Weighted Anderson clusters for the spin-1 Heisenberg dimerized J₁–J₂ chain with biquadratic exchange

Each cell n ∈ ℤ has spins aₙ and bₙ of length 1 (ħ = 1), and

H = Σₙ [aₙ·bₙ + 0.75 bₙ·aₙ₊₁ + 0.5 (aₙ·aₙ₊₁ + bₙ·bₙ₊₁) − 0.5 (aₙ·bₙ)² − 0.375 (bₙ·aₙ₊₁)² − 0.25 [(aₙ·aₙ₊₁)² + (bₙ·bₙ₊₁)²]].

Bound the ground-state energy per cell, e, by sharing each coupling among its copies in a finite cluster, equally and then optimally.

Gaps come from the printed, rounded bounds.

If the translates of K add up to H, then e is at least K's lowest level. All bounds are verified and rounded outwards. On the consecutive sites a₁, b₁, a₂, b₂ (written a₁…b₂), equal shares give

K = (1/2) (a₁·b₁ + a₂·b₂ + a₁·a₂ + b₁·b₂) + (3/4) b₁·a₂ − (1/4) [(a₁·b₁)² + (a₂·b₂)² + (a₁·a₂)² + (b₁·b₂)²] − (3/8) (b₁·a₂)².

For total spin 0, with a₁ + b₁ of length 0, 1 or 2, the matrix is [[−31/6, −5√3/24, −7√5/24], [−5√3/24, −33/8, −√15/12], [−7√5/24, −√15/12, −107/24]]. The sectors of K begin at −(77 + √201)/16 ≈ −5.699 for total spin 0 (3 multiplets), −4.408 for 1 (6), −4.499 for 2 (6), −1.125 for 3 (3) and 1.375 for 4 (1). So e ≥ −5.699.

On a₁…a₃, equal shares give

K = (1/2) (a₁·b₁ + a₂·b₂ + b₁·b₂) + (3/8) (b₁·a₂ + b₂·a₃) + (1/4) (a₁·a₂ + a₂·a₃) − (1/4) [(a₁·b₁)² + (a₂·b₂)² + (b₁·b₂)²] − (3/16) [(b₁·a₂)² + (b₂·a₃)²] − (1/8) [(a₁·a₂)² + (a₂·a₃)²].

The lowest sectors of K begin at −4.883 for total spin 0 (6 multiplets), −5.5843 for 1 (15), −4.375 for 2 (15) and −3.377 for 3 (10). So e ≥ −5.585.

The lowest multiplet has ⟨a₁·b₁⟩ = −1.68 and ⟨a₂·b₂⟩ = −1.44; ⟨b₁·a₂⟩ = 0.52 and ⟨b₂·a₃⟩ = −0.65; ⟨a₁·a₂⟩ = −0.82 and ⟨a₂·a₃⟩ = 0.26; ⟨(a₁·b₁)²⟩ = 3.47 and ⟨(a₂·b₂)²⟩ = 3.19; ⟨(b₁·a₂)²⟩ = 1.37 and ⟨(b₂·a₃)²⟩ = 2.13; ⟨(a₁·a₂)²⟩ = 2.32 and ⟨(a₂·a₃)²⟩ = 1.56. To first order, moving part of a positive coupling to a copy with a higher mean, or of a negative coupling to a copy with a lower mean, raises the level, though the joint optimum need not follow this for every copy. Optimizing and rounding gives

K = 0.3 a₁·b₁ + 0.7 a₂·b₂ + 1.2 b₁·a₂ − 0.45 b₂·a₃ + 0.3 a₁·a₂ + 0.2 a₂·a₃ + 0.5 b₁·b₂ − 0.5 (a₂·b₂)² + 0.3 (b₁·a₂)² − 0.675 (b₂·a₃)² − 0.2 (a₁·a₂)² − 0.05 (a₂·a₃)² − 0.25 (b₁·b₂)².

The lowest sectors of K begin at −5.172 for total spin 0, −5.352 for 1, −5.334 for 2 and −4.958 for 3. So e ≥ −5.352. This cluster's −5.335 in the table below uses the shares before rounding.

Matrix-product states of bond dimension χ give e ≤ −4.438 (χ = 2), −5.210 (χ = 4), −5.272 (χ = 8), −5.2913 (χ = 16) and −5.2921 (χ = 32 to 48). For 7 of the 12 clusters tried, picked by their results, the table has the lower bound with equal shares, that level's total spin, and the bound with optimized shares. A gap is the distance to −5.2921 as a fraction of that bound's depth below the infinite-temperature energy of −11/6.

cluster | spins | states | equal shares | total spin | gap | optimized | gap | time
a₁…b₂ | 4 | 81 | −5.699 | 0 | 12% | −5.699 | 12% | 0.01 s
a₁…a₃ | 5 | 243 | −5.585 | 1 | 8.5% | −5.335 | 1.2% | 0.06 s
b₁…a₄ | 6 | 729 | −5.385 | 0 | 2.7% | −5.316 | 0.69% | 0.1 s
a₁…a₄ | 7 | 2187 | −5.449 | 1 | 4.5% | −5.2990 | 0.20% | 0.5 s
a₁…b₄ | 8 | 6561 | −5.380 | 0 | 2.5% | −5.2965 | 0.13% | 5 s
b₁…a₅ | 8 | 6561 | −5.352 | 0 | 1.7% | −5.2985 | 0.19% | 7 s
b₁…b₅ | 9 | 19683 | −5.401 | 1 | 3.1% | −5.2942 (unconverged) | 0.061% | 22 s

So −5.2942 ≤ e ≤ −5.2921. The lower bound comes from the row b₁…b₅, by a separate certificate that is not printed. Optimized, a₁…a₃ already beats the −5.352 of eight spins with equal shares.

On a₁…b₄, the rounded shares below, listed from left to right, prove e ≥ −5.2979. This cluster's −5.2965 in the table above uses the shares before rounding. At the optimum, some state of the lowest level gives all copies of a term one mean. The means are uncertified.

term | copies' means at equal shares | new shares | common mean at the optimum | trial state
aₙ·bₙ | −1.82, −1.64, −1.64, −1.82 | 0.03, 0.47, 0.48, 0.02 | −1.855 | −1.874
bₙ·aₙ₊₁ | 0.26, 0.21, 0.26 | 0.25, 0.26, 0.24 | 0.197 | 0.211
aₙ·aₙ₊₁ | −0.44, −0.45, −0.50 | 0.06, 0.17, 0.27 | −0.288 | −0.285
bₙ·bₙ₊₁ | −0.50, −0.45, −0.44 | 0.27, 0.17, 0.06 | −0.288 | −0.285
(aₙ·bₙ)² | 3.76, 3.54, 3.54, 3.76 | 0.01, −0.26, −0.26, 0.01 | 3.807 | 3.827
(bₙ·aₙ₊₁)² | 1.49, 1.51, 1.49 | −0.1, −0.175, −0.1 | 1.431 | 1.402
(aₙ·aₙ₊₁)² | 1.96, 1.96, 2.00 | −0.12, −0.16, 0.03 | 1.722 | 1.703
(bₙ·bₙ₊₁)² | 2.00, 1.96, 1.96 | 0.03, −0.16, −0.12 | 1.722 | 1.703

Periodic rings have the uncertified energies per cell −5.3160 for 3 cells (below [−5.2942, −5.2921]), −5.2953 for 4 (below) and −5.2928 for 5 (inside).